The best shape of cluster for the ionic Hubbard model on the hyperhoneycomb lattice at n = 5/4

Spin-½ electrons move on an infinite three-dimensional lattice with sites A, B, C and D in each cell. Each cell's bonds, with the far end's cell offset in brackets, are of two types:
  α (zigzag chains): A–B, C–D, B–A(1,0,0), D–C(0,1,0)
  β (between chains): B–C, D–A(0,0,1)
Each site has three bonds.

  H = −Σ_bonds t T_ij + Σ_sites [U d_i + ε n_i],

with T_ij = Σ_σ (c†_iσ c_jσ + h.c.), n_i = n_i↑ + n_i↓ and d_i = n_i↑ n_i↓. Here t = 1 and U = 5; ε = 1 on A and C; ε = −1 on B and D. There are n = 5/4 electrons per site, or 5 per cell, and e is the ground-state energy per site.

Which of these clusters of four sites gives the highest lower bound on e? Sites are named by position, so B100 is site B of cell (1,0,0).
  (a) B000 C000 A100 B100
  (b) A001 B001 D100 A101
  (c) A000 B000 C000 D000
  (d) B000 C000 D000 A001
  (e) A000 B000 C000 A100
  (f) B001 D100 A101 B101

Bounds are rounded outwards (lower ones down, upper ones up), and a tiny safety margin can shift even round values. Gaps come from the printed numbers.

Averaging a ground state over the lattice's symmetries keeps its energy and gives equivalent terms equal means. The equivalent sites are A ~ C and B ~ D. So if a cluster operator h has the same total coefficient, for each type of term, as one cell of H − μ Σ n_i, then 4e − 5μ = ⟨h⟩, which is at least the lowest level λ of h over all sectors of particle number and Sᶻ. Each bound has its own best μ, and a cluster's means refer to a mixture of the lowest states of h with the right density. A cell has four α bonds and two β bonds, so with the sites numbered as listed, equal weights are:
cluster | bonds | shape | weight of a bond (α, β) | of a site (A, B)
(a) | α 13 34, β 12 | path | 2, 2 | 1, 1
(b) | α 12 24, β 34 | path | 2, 2 | 1, 1
(c) | α 12 34, β 23 | path | 2, 2 | 1, 1
(d) | α 23, β 12 34 | path | 4, 1 | 1, 1
(e) | α 12 24, β 23 | star | 2, 2 | 2/3, 2
(f) | α 13 34, β 23 | star | 2, 2 | 2, 2/3

Upper bounds come from trial states. Uncorrelated sites, filled at random so as to minimize just the on-site terms, have energy 1. A Hartree–Fock state (local spins up to 0.34, a net spin of 0.12 per site) gives e ≤ 0.3446. Separate rods holding 5/6 of the bonds, in matrix-product states of bond dimension 120, give e ≤ 0.3335. A gap is the distance from a lower bound to 0.3335, relative to the energy 1 − 0.3335 = 0.6665 gained over the uncorrelated sites.

Each bound is at its best μ. N lists the particle numbers in one optimal mixture, with uncertified probabilities.
cluster | equal weights | optimized weights | gap | N | seconds
(a) | −0.3148 | −0.2379 | 86% | 5 | 0.1
(b) | −0.3148 | −0.2572 | 89% | 5 | <0.1
(c) | −0.3148 | −0.2640 | 90% | 5 | <0.1
(d) | −0.6320 | −0.2984 | 95% | 4 (0.02), 5 (0.96), 6 (0.02) | 0.1
(e) | −0.0537 | −0.0537 | 58% | 4 (0.31), 5 (0.69) | <0.1
(f) | −0.1375 | −0.1375 | 71% | 5 (0.47), 6 (0.53) | <0.1

Cluster (e) is best either way. Reweighting helps (d) most, by 0.3336.

The weights of (d), at μ = 5.09, round to
  h = −4 T_23 − 0.69 T_12 − 1.31 T_34 + 8.94 d_2 + 1.06 d_4 − 0.34 d_1 + 10.34 d_3 − 7.43 n_2 − 0.75 n_4 + 0.07 n_1 − 12.25 n_3.
With 0, 1, 2, … electrons the lowest levels are about 0.00, −14.61, −24.73, −26.02, −26.640, −26.644, −26.643, −25.07, −20.72. The proved minimum gives e ≥ [−26.6437 + 5.09 × 5]/4 ≥ −0.2985. A separate certificate, not shown, has less rounded coefficients, and its own minimum over all particle numbers gives −0.2984.

The weights of (f), at μ = 3.49, round to
  h = −4(T_13 + T_34)/2 − 2 T_23 + 10 d_3 + 6.67(d_1 + d_4)/2 + 3.33 d_2 − 4.98 n_3 − 5.99(n_1 + n_4)/2 − 2.99 n_2.
The levels are about 0.00, −7.59, −12.91, −15.51, −17.87, −17.999, −18.001, −14.78, −7.92. The proved minimum gives e ≥ [−18.0006 + 3.49 × 5]/4 ≥ −0.1377. A separate certificate with less rounded coefficients gives −0.1375.

For (e), at μ = 4.44, h is the sum over rows of the coefficient times the average of the operators.
operators | equal share | mean at equal shares (uncertified) | optimized coefficient, rounded
d_i on A and C, total 10:
  d_1, d_4 | 2/3 | 0.17 | 6.67
  d_3 | 1/3 | 0.17 | 3.33
n_i on A and C, total −6.88:
  n_1, n_4 | 2/3 | 1.09 | −4.59
  n_3 | 1/3 | 1.09 | −2.29
The terms that leave no choice add −4(T_12 + T_24)/2 − 2 T_23 + 10 d_2 − 10.88 n_2.
The levels are about 0.00, −12.10, −18.41, −20.44, −22.413, −22.415, −21.84, −19.19, −15.52. The proved minimum gives e ≥ [−22.4155 + 4.44 × 5]/4 ≥ −0.0539. A separate certificate with less rounded coefficients gives −0.0537.

The gap 0.3872 of (e) splits among the terms of H by the difference of their uncertified means:
term | coefficient per site | mean in the bound | in the best trial state | part of the gap
T_ij on α bonds | −1 | 0.958 | 0.624 | 0.334
T_ij on β bonds | −0.5 | 0.958 | 0.720 | 0.119
d_i on A and C | 2.5 | 0.171 | 0.125 | −0.115
d_i on B and D | 2.5 | 0.444 | 0.489 | 0.113
n_i on A and C | 0.5 | 1.094 | 1.031 | −0.032
n_i on B and D | −0.5 | 1.406 | 1.469 | −0.032

Two shapes can share H, each adding its own λ. Pairing (e) with (a), (b), (c), (d) or (f) gains nothing at this precision.

Result: −0.0537 ≤ e ≤ 0.3335, a gap of 58%. The lower bound comes from the separate certificate for cluster (e). The best mean-field energy found, 0.3446, is too high by 0.0111 to 0.3983.

With U set to zero, the optimized bounds become (a) −2.0243, (b) −2.0588, (c) −2.0443, (d) −2.0946, (e) −1.7501 and (f) −2.1771, so the lead is unchanged.